Spectral gap of a quantum graph with 14 vertices and 19 wires

The wires are AB, BE, CD, DG, EH, FG, HI, JK of length 1; AC, AL, BG, DE, DF, FM, HN, IJ, IK of length 2; CG, CK of length 3. The Hamiltonian is −d²/dx², with ψ continuous and outgoing slopes that add up to zero at each vertex, so λ₁ = 0. Bound the gap λ₂. Which wire's length matters most?

Bounds are rounded outwards (lower ones down, upper ones up). Percentages and ratios come from the printed bounds.

Cutting AL, FM or HN disconnects the graph, so rearrangement compares it only with an interval of the same length 32 (Nicaise): λ₂ ≥ π²/1024 ≥ 0.00963.

From above, take ψ linear on each wire, with A = −3, B = −2, C = −2, D = −4, E = 1, F = −7, G = −5, H = 6, I = 9, J = 10, K = 9, L = −4, M = −9, N = 8.

wire | ℓ | ∫ψ′² | ∫ψ | ∫ψ²
AB | 1 | 1 | −5/2 | 19/3
AC | 2 | 1/2 | −5 | 38/3
AL | 2 | 1/2 | −7 | 74/3
BE | 1 | 9 | −1/2 | 1
BG | 2 | 9/2 | −7 | 26
CD | 1 | 4 | −3 | 28/3
CG | 3 | 3 | −21/2 | 39
CK | 3 | 121/3 | 21/2 | 67
DE | 2 | 25/2 | −3 | 26/3
DF | 2 | 9/2 | −11 | 62
DG | 1 | 1 | −9/2 | 61/3
EH | 1 | 25 | 7/2 | 43/3
FG | 1 | 4 | −6 | 109/3
FM | 2 | 2 | −16 | 386/3
HI | 1 | 9 | 15/2 | 57
HN | 2 | 2 | 14 | 296/3
IJ | 2 | 1/2 | 19 | 542/3
IK | 2 | 0 | 18 | 162
JK | 1 | 1 | 19/2 | 271/3
all | 32 | 373/3 | 6 | 1045

With its mean removed, λ₂ ≤ (373/3)/(1045 − 6²/32) = 2984/25053 ≤ 0.1192.

On all such functions, ∫ψ′² − 0.117∫ψ² has the diagonal (1.805, 2.344, 1.816, 2.766, 2.344, 1.805, 2.560, 2.344, 1.805, 1.383, 1.599, 0.422, 0.422, 0.422) and the off-diagonals −1.0195 for ℓ = 1, −0.539 for ℓ = 2 and −0.3918 for ℓ = 3. Of its pivots 1.81, 1.77, 1.60, 2.12, 1.54, 1.65, −0.229, 3.27, 1.49, 1.19, 0.808, 0.238, 0.171, 0.024, one is negative, so these functions' gap exceeds 0.117. The rest of a general ψ vanishes at the vertices, adds its energy without a cross term, and costs at least π²/9. By Cauchy–Schwarz, 1/λ₂ ≤ 1/0.117 + 9/π², so λ₂ ≥ 0.1057. Dividing the wires into equal elements, the same two arguments give:

length | nodes | lower | upper | width/upper | time
1 | 27 | 0.1140 | 0.1154 | 1.2% | 2 ms
1/2 | 59 | 0.11423 | 0.11457 | 0.30% | 3 ms
1/4 | 123 | 0.114278 | 0.114361 | 0.073% | 9 ms
1/8 | 251 | 0.114289 | 0.114310 | 0.018% | 40 ms

On a wire of length ℓ, a solution of energy k² is fixed by its end values, which allows an exact count. The number of levels below k² is Σ⌊kℓ/π⌋ plus the number of negative Gaussian pivots of the vertex matrix with diagonal Σ cot kℓ and off-diagonals −1/sin kℓ.

Here every kℓ is below π, so only the pivots count.

k | pivots, A to N | count
0.33807 | 5.34, 5.23, 4.70, 6.25, 4.54, 4.87, −0.789, 9.09, 4.34, 3.50, 2.26, 0.685, 0.480, 9.2×10⁻⁵ | 1
0.33808 | 5.34, 5.23, 4.70, 6.25, 4.54, 4.87, −0.790, 9.09, 4.34, 3.50, 2.26, 0.685, 0.480, −0.00030 | 2

The count alone gives 0.1142913 ≤ λ₂ ≤ 0.1142981, and its lower bound is 12 times the first one.

Shortening a wire cannot lower λ₂. Here each in turn loses a length of 1/2.

wire | trial ψ at its vertices | new λ₂ ≥ | new λ₂ ≤ | change of midpoint
CK | −2, 9 | 0.12269 | 0.12270 | +7.3%
DE | −4, 1 | 0.11723 | 0.11725 | +2.6%
EH | 1, 6 | 0.12955 | 0.12956 | +13%
BE | −2, 1 | 0.11894 | 0.11895 | +4.1%
BG | −2, −5 | 0.11609 | 0.11610 | +1.6%
CG | −2, −5 | 0.11569 | 0.11570 | +1.2%
DF | −4, −7 | 0.11680 | 0.11681 | +2.2%
HI | 6, 9 | 0.12181 | 0.12182 | +6.6%
CD | −2, −4 | 0.11606 | 0.11607 | +1.5%
FG | −7, −5 | 0.11715 | 0.11716 | +2.5%
FM | −7, −9 | 0.11761 | 0.11762 | +2.9%
HN | 6, 8 | 0.11689 | 0.11690 | +2.3%
AB | −3, −2 | 0.11515 | 0.11516 | +0.75%
AC | −3, −2 | 0.11487 | 0.11488 | +0.51%
AL | −3, −4 | 0.11511 | 0.11512 | +0.72%
DG | −4, −5 | 0.11616 | 0.11617 | +1.6%
IJ | 9, 10 | 0.11971 | 0.11972 | +4.7%
JK | 10, 9 | 0.11971 | 0.11972 | +4.7%
IK | 9, 9 | 0.11896 | 0.11897 | +4.1%

Among these, the largest rise is 13%, for EH.